Bosons with attraction between neighbours on the square lattice with diagonals at filling 1

Each site of the infinite square lattice with diagonals (both diagonals of every square are bonds) holds any number of bosons, n = b†b. A site has 4 side bonds and 4 diagonal bonds.
H = −Σ_side K_ij − 3 Σ_diagonal K_ij − 0.2 Σ_side n_i n_j − 0.6 Σ_diagonal n_i n_j + Σ u_i, with K_ij = b_i†b_j + h.c. and u = 6n(n − 1).
Bound e, the lowest energy per site at mean density ⟨n⟩ = 1.

Bounds and percentage ranges are rounded outwards (lower ends down, upper ends up). Gaps and other percentages come from the printed numbers.

Anderson's bound writes H as a sum of overlapping cluster Hamiltonians h, each at least its lowest level. A chemical potential handles the density: replacing u by v = u + 8.5n shifts e by 8.5. Each h conserves N = Σ n, so small N can be diagonalized (levels at or near the minimum are rounded down, to certified floors). For the tail of large N, h is bounded by a sum of one-site floors, since ±K_ij ≤ n_i + n_j, and 2n_i n_j ≤ n_i² + n_j².
A side bond has h = −K₁₂ − 0.2n₁n₂ + (1/16)(v₁ + v₂). On |1, 1⟩, |2, 0⟩ (symmetrized) it is [0.8625, −2; −2, 29/16]. For N = 0…4 the lowest levels are 0, −0.469, −0.7182, −0.714, −0.452. For whole n the floor is 0.275n² − 0.84375n ≥ 0.6n − 1.85625 on each end, so h ≥ 0.6N − 3.7125, which is at least −0.7125 from N = 5 on.
A diagonal bond has 3 times the h of a side bond.
So e ≥ −8.5 + 2 × (−0.7182) + 2 × (−2.1546) ≥ −14.246.

For the star of bonds around a site, let h be 0.54u + 4.65n at the centre, plus the mean of 0.11u + 1.37n − 2K − 0.4n n_centre over its 4 side neighbours, plus the mean of 0.35u + 3.9n − 6K − 1.2n n_centre over its 4 diagonal neighbours. For N = 0…12 the lowest levels are 0, −0.913, −1.602, −2.127, −2.526, −2.822, −3.033, −3.169, −3.237, −3.2402, −3.181, −3.061, −2.882, and none is below −2.644 from there to N = 26. For whole n the floor is 2.44n² − 6.59n ≥ 0.7n − 4.85 on the centre, 0.115n² − 0.3225n ≥ 0.7n − 2.25 on each of 4 tips and 0.375n² − 1.05n ≥ 0.7n − 2 on each of 4 tips, so h ≥ 0.7N − 21.85, which is at least −2.95 from N = 27 on. The stars add up to H with u replaced by u + 9.92n, so e ≥ −9.92 − 3.2402 ≥ −13.161.

Trial states bound e from above. The best Gutzwiller product of one-site states that was found has probabilities P(0), P(1), … ≈ 0.282, 0.476, 0.205, 0.034, 0.003, <0.001, … with |⟨b⟩| = 0.97. From its unrounded amplitudes, on-site energy 3.9041, neighbours' interaction −1.6 and hopping −15.1728 give e ≤ −12.868. Products of clusters of 2 sites, holding 1/4 of the diagonal bonds, give −12.878. Those of 3 sites, holding 1/3 of the diagonal bonds, give −12.881. Those of 4 and 2 sites, holding 5/12 of the diagonal bonds, give −12.885.

In the table, a cluster's bonds first have equal weights within a class, each with its share of its ends. Then each u, n, K_ij and n_i n_j gets its own weight. The chemical potential is optimized for every entry. Sectors up to the listed N are certified one by one, on symmetric states, which hold the lowest level by Perron–Frobenius. A 4-clique is four mutually bonded sites, and also counts as two triangles on one bond. An asterisk means that the tail's floor is reached, so a higher N could do better. Gaps from the reweighted bounds to −12.885 are relative to T = 15.2, the size of the hopping energy in the cluster product.
clusters | sites | N ≤ | states in the largest sector | e ≥ (equal) | e ≥ (reweighted) | gap | seconds
bonds | 2, 2 | 24 | 13 | −14.246 | −14.246 | 9.0% | 0.1
triangles | 3 | 16 | 81 | −13.773 | −13.752* | 5.7% | 0.3
4-cliques | 4 | 10 | 47 | −13.579 | −13.579 | 4.6% | 0.04
two triangles on one bond | 4, 4, 4 | 13 | 308 | −13.563 | −13.516 | 4.2% | 1
stars | 9 | 27 | 151832 | −13.163 | −13.160 | 1.8% | 120

For the stars, leaving the weights of n or of u unoptimized gives −13.161 or −13.163. With all weights free, also making equivalent sites agree on every P(n) up to n = 4 adds nothing visible. At the reweighted optimum (−13.160) the 9-site cluster has N = 9, and P(n) ≈ 0.265, 0.500, 0.206, 0.028, 0.001, <0.001, … on a site of degree 8, against 0.280, 0.478, 0.205, 0.034, 0.003, <0.001, … in the cluster product. Thus −13.160 ≤ e ≤ −12.885, and the Gutzwiller bound is too high by 0.11% to 2.0% of T.

With the hopping scaled by s, using reweighted two triangles on one bond:
s | e ≥ | Gutzwiller e ≤ | its largest |⟨b⟩|
1/4 | −2.861 | −2.405 | 0.80
1/2 | −6.052 | −5.534 | 0.93
3/4 | −9.712 | −9.122 | 0.96
5/4 | −17.386 | −16.693 | 0.98
3/2 | −21.292 | −20.563 | 0.99
2 | −29.167 | −28.381 | 0.99
As e is concave in s, the true hopping energy at s = 1 is at least (−29.167 + 12.885)/1 = −16.282 and at most (−12.885 + 6.052)/0.5 = −13.666.